Local energies for the spin-1/2 XXZ model on an open ladder of three rungs

The bonds ⟨ij⟩ are 1–2, 1–3, 2–4, 3–4, 3–5, 4–6, 5–6. H = Σ J [SᵢˣSⱼˣ + SᵢʸSⱼʸ + Δ SᵢᶻSⱼᶻ], in the sector whose total Sᶻ is N below its maximum. Enclose the lowest eigenvalue E₀ for
  (a) N = 2; J = 4; Δ = 1
  (b) N = 2; J = 4; Δ = −1/2
  (c) N = 2; J = 4; Δ = 3

Bounds are rounded outwards (lower ones down, upper ones up). Percentages come from the rounded numbers as printed.

(a) Turn sites 1, 4 and 5 by π about z, which reverses the sign of the transverse terms (Marshall). No off-diagonal element is positive, so by Perron–Frobenius some ground state is nonnegative and has every symmetry. Up to the site permutations (1 5)(2 6) and (1 2)(3 4)(5 6), the amplitudes (with their weights) are ψ₁ on ↓↓↑↑↑↑ (2), ψ₂ on ↓↑↓↑↑↑ (4), ψ₃ on ↓↑↑↓↑↑ (4), ψ₄ on ↓↑↑↑↓↑ (2), ψ₅ on ↓↑↑↑↑↓ (2), ψ₆ on ↑↑↓↓↑↑ (1). The weight w counts the configurations that share an amplitude. H is symmetric for the squared norm Σ wψ², and ⟨H⟩ = Σ wψ(Hψ)/Σ wψ². On the amplitudes, H acts as
  (Hψ)₁ = 3ψ₁ − 4ψ₃
  (Hψ)₂ = ψ₂ − 4ψ₃ − 2ψ₄
  (Hψ)₃ = −2ψ₁ − 4ψ₂ − 3ψ₃ − 2ψ₅ − 2ψ₆
  (Hψ)₄ = −4ψ₂ − ψ₄ − 4ψ₅
  (Hψ)₅ = −4ψ₃ − 4ψ₄ − ψ₅
  (Hψ)₆ = −8ψ₃ − ψ₆
The row sums are −1, −5, −13, −9, −9, −9, so E₀ ≥ −13 (Gershgorin).

For any positive ψ, the lowest level is a weighted average of the entry-by-entry ratios Hψ/ψ, as the overlap of ψ with that nonnegative ground state shows. So the least ratio is a lower bound (Barta), while ⟨H⟩ is an upper bound. ψ = (2, 3, 6, 4, 5, 6) gives Hψ = (−18, −29, −56, −36, −45, −54), with ratios of about −9, −9.67, −9.33, −9, −9, −9. The least gives E₀ ≥ −29/3 ≥ −9.6667, and ⟨H⟩ = (−72 − 348 − 1344 − 288 − 450 − 324)/(8 + 36 + 144 + 32 + 50 + 36) = −157/17 ≤ −9.2352.

ψ = (5, 8, 15, 10, 12, 15) gives Hψ = (−45, −72, −141, −90, −112, −135), with ratios of about −9, −9, −9.4, −9, −9.33, −9. The least gives E₀ ≥ −47/5 = −9.4, and ⟨H⟩ = (−450 − 2304 − 8460 − 1800 − 2688 − 2025)/(50 + 256 + 900 + 200 + 288 + 225) = −933/101 ≤ −9.2376.

ψ = (21, 33, 64, 41, 51, 62) gives Hψ = (−193, −305, −592, −377, −471, −574), with ratios of about −9.19, −9.24, −9.25, −9.20, −9.24, −9.26. The least gives E₀ ≥ −287/31 ≥ −9.2581, and ⟨H⟩ = (−8106 − 40260 − 151552 − 30914 − 48042 − 35588)/(882 + 4356 + 16384 + 3362 + 5202 + 3844) ≤ −9.2407.

Hence −9.2581 ≤ E₀ ≤ −9.2407, a gap of 0.28% of the trial energy's depth below the best unsymmetrized configuration (at −3). Numerically (uncertified) E₀ ≈ −9.2408, so the lower bound has over 99% of the slack.

(b) Now
  (Hψ)₁ = −(3/2)ψ₁ − 4ψ₃
  (Hψ)₂ = −(1/2)ψ₂ − 4ψ₃ − 2ψ₄
  (Hψ)₃ = −2ψ₁ − 4ψ₂ + (3/2)ψ₃ − 2ψ₅ − 2ψ₆
  (Hψ)₄ = −4ψ₂ + (1/2)ψ₄ − 4ψ₅
  (Hψ)₅ = −4ψ₃ − 4ψ₄ + (1/2)ψ₅
  (Hψ)₆ = −8ψ₃ + (1/2)ψ₆
The row sums are −11/2, −13/2, −17/2, −15/2, −15/2, −15/2, so E₀ ≥ −17/2.

ψ = (4, 5, 6, 6, 6, 6) gives Hψ = (−30, −77/2, −43, −41, −45, −45), with ratios of about −7.5, −7.7, −7.17, −6.83, −7.5, −7.5. The least gives E₀ ≥ −77/10 = −7.7, and ⟨H⟩ = (−240 − 770 − 1032 − 492 − 540 − 270)/(32 + 100 + 144 + 72 + 72 + 36) = −22/3 ≤ −7.3333.

ψ = (5, 6, 7, 7, 7, 7) gives Hψ = (−71/2, −45, −103/2, −97/2, −105/2, −105/2), with ratios of about −7.1, −7.5, −7.36, −6.93, −7.5, −7.5. The least gives E₀ ≥ −15/2 = −7.5, and ⟨H⟩ = (−355 − 1080 − 1442 − 679 − 735 − 735/2)/(50 + 144 + 196 + 98 + 98 + 49) = −9317/1270 ≤ −7.3362.

ψ = (59, 73, 85, 80, 84, 87) gives Hψ = (−857/2, −1073/2, −1249/2, −588, −618, −1273/2), with ratios of about −7.26, −7.35, −7.35, −7.35, −7.36, −7.32. The least gives E₀ ≥ −103/14 ≥ −7.3572, and ⟨H⟩ = (−50563 − 156658 − 212330 − 94080 − 103824 − 110751/2)/(6962 + 21316 + 28900 + 12800 + 14112 + 7569) ≤ −7.3405.

Hence −7.3572 ≤ E₀ ≤ −7.3405, a gap of 0.29% of the trial energy's depth below the best unsymmetrized configuration (at −3/2). Numerically E₀ ≈ −7.3407, so the lower bound has 99% of the slack.

(c) Now
  (Hψ)₁ = 9ψ₁ − 4ψ₃
  (Hψ)₂ = 3ψ₂ − 4ψ₃ − 2ψ₄
  (Hψ)₃ = −2ψ₁ − 4ψ₂ − 9ψ₃ − 2ψ₅ − 2ψ₆
  (Hψ)₄ = −4ψ₂ − 3ψ₄ − 4ψ₅
  (Hψ)₅ = −4ψ₃ − 4ψ₄ − 3ψ₅
  (Hψ)₆ = −8ψ₃ − 3ψ₆
The row sums are 5, −3, −19, −11, −11, −11, so E₀ ≥ −19.

ψ = (2, 2, 6, 2, 3, 5) gives Hψ = (−6, −22, −82, −26, −41, −63), with ratios of about −3, −11, −13.67, −13, −13.67, −12.6. The least gives E₀ ≥ −41/3 ≥ −13.6667, and ⟨H⟩ = (−24 − 176 − 1968 − 104 − 246 − 315)/(8 + 16 + 144 + 8 + 18 + 25) = −2833/219 ≤ −12.9360.

ψ = (4, 6, 20, 7, 11, 16) gives Hψ = (−44, −76, −266, −89, −141, −208), with ratios of about −11, −12.67, −13.3, −12.71, −12.82, −13. The least gives E₀ ≥ −133/10 = −13.3, and ⟨H⟩ = (−352 − 1824 − 21280 − 1246 − 3102 − 3328)/(32 + 144 + 1600 + 98 + 242 + 256) = −7783/593 ≤ −13.1247.

ψ = (17, 26, 90, 29, 47, 71) gives Hψ = (−207, −340, −1184, −379, −617, −933), with ratios of about −12.18, −13.08, −13.16, −13.07, −13.13, −13.14. The least gives E₀ ≥ −592/45 ≥ −13.1556, and ⟨H⟩ = (−7038 − 35360 − 426240 − 21982 − 57998 − 66243)/(578 + 2704 + 32400 + 1682 + 4418 + 5041) ≤ −13.1316.

Hence −13.1556 ≤ E₀ ≤ −13.1316, a gap of 0.58% of the trial energy's depth below the best unsymmetrized configuration (at −9). Numerically E₀ ≈ −13.1322, so the lower bound has 98% of the slack.